Random springs in a harmonic honeycomb lattice: the zero-point energy

Atoms of mass 1 on the infinite honeycomb lattice have one displacement x each. A site has 3 neighbours. A bond costs ½K(x_i − x_j)², with K = 1. Independently, with probability 2/3, each bond has its stiffness multiplied by 9.
Bound the quantum ground-state energy per atom, e, with ħ = 1.

Bounds and ranges, including those in percent, are rounded outwards (lower ends down, upper ends up). Gaps and other percentages come from the printed bounds.

Let ξ = 1 or 9 be the factor on a bond's stiffness, so that ξ_k = ⟨ξᵏ⟩ = 19/3, 163/3, 1459/3, 13123/3, 118099/3. With D the force-constant matrix in mass-weighted coordinates, e = ½ tr √D per atom. This is 0.81782 to 0.81786 if every ξ = 1, and 2.45346 to 2.45357 if every ξ = 9. It is jointly concave in the ξ's and, as a trace norm, jointly convex in their square roots. By Jensen's inequality, the uniform crystal with ξ = 19/3 gives e ≤ 2.059, and that with ξ = 49/9 = ⟨√ξ⟩² gives e ≥ 1.908. The latter is also the energy of two pure domains, up to rounding.

At most μ₀ = 1 mode per atom can have ω > 0. The moments μ_k = tr Dᵏ per atom are sums over closed walks on the springs. Staying on one has the weight K(1/m_i + 1/m_j), and stepping to another at the same atom ±K/m. Using one bond j times brings a factor ξ_j:
μ₁ = 3ξ₁ = 19
μ₂ = 6ξ₂ + 6ξ₁² = 1700/3
μ₃ = 12ξ₃ + 36ξ₁ξ₂ + 6ξ₁³ = 177734/9
μ₄ = 24ξ₄ + 96ξ₁ξ₃ + 54ξ₂² + 84ξ₁²ξ₂ = 6688402/9
μ₅ = 48ξ₅ + 240ξ₁ξ₄ + 300ξ₂ξ₃ + 300ξ₁²ξ₃ + 330ξ₁ξ₂² + 60ξ₁³ξ₂ = 791534378/27

Now 2e sums ω over the modes, and μ_k sums ω²ᵏ. By Hölder's inequality, e ≤ ½√(μ₀μ₁) ≤ 2.1795 and e ≥ ½√(μ₁³/μ₂) ≥ 1.7395. Polynomials that are nonnegative for ω ≥ 0 and have no odd power beyond ω, summed over the modes, do better:
(ω − 3)²(ω − 6)²(ω² + 18ω + 99) = ω⁶ − 108ω⁴ + 6075ω² − 26244ω + 32076 ≥ 0, so 52488e ≤ 32076μ₀ + 6075μ₁ − 108μ₂ + μ₃, or e ≤ 2.0205.
ω(ω − 4)²(ω − 6)²(31ω³ + 620ω² + 4444ω + 12000) = 31ω⁸ − 3368ω⁶ + 137968ω⁴ − 3200256ω² + 6912000ω ≥ 0, so 13824000e ≥ 3200256μ₁ − 137968μ₂ + 3368μ₃ − 31μ₄, or e ≥ 1.8878.

Such polynomials with n double roots need the moments up to μ_2n, and the best roots are Gauss nodes. The moments are exact, from an expansion in the fluctuations of ξ with the listed number of terms.
n | μ_2n/μ_(2n−1) | terms | e ≥ | e ≤ | gap/upper bound | seconds from n − 1 to n
2 | 37.6 | 61 | 1.893 | 2.019 | 6.2% | 0.002
3 | 40.8 | 323 | 1.939 | 1.994 | 2.8% | 0.003
4 | 42.6 | 1607 | 1.9579 | 1.9860 | 1.4% | 0.008
5 | 43.8 | 7781 | 1.9670 | 1.9831 | 0.81% | 0.03
6 | 44.6 | 36848 | 1.9715 | 1.9817 | 0.51% | 0.1
8 | 45.8 | 790013 | 1.9755 | 1.9804 | 0.25% | 5
9 | 46.3 | 3619812 | 1.9765 | 1.9801 | 0.18% | 28
In all, 1.9765 ≤ e ≤ 1.9801.

The random mixture lies 3.5% to 3.8% above two pure domains. At other probabilities, with n = 8:
probability | μ₁ | μ₂ | e ≥ | e ≤ | excess over domains
0.1 | 5.4 | 73.44 | 1.0007 | 1.0086 | 1.9% to 2.8%
0.25 | 9 | 180 | 1.2759 | 1.2837 | 4.0% to 4.7%
0.5 | 15 | 396 | 1.7082 | 1.7147 | 4.4% to 4.9%
0.75 | 21 | 660 | 2.1020 | 2.1061 | 2.8% to 3.1%
0.9 | 24.6 | 841.44 | 2.31715 | 2.31997 | 1.1% to 1.4%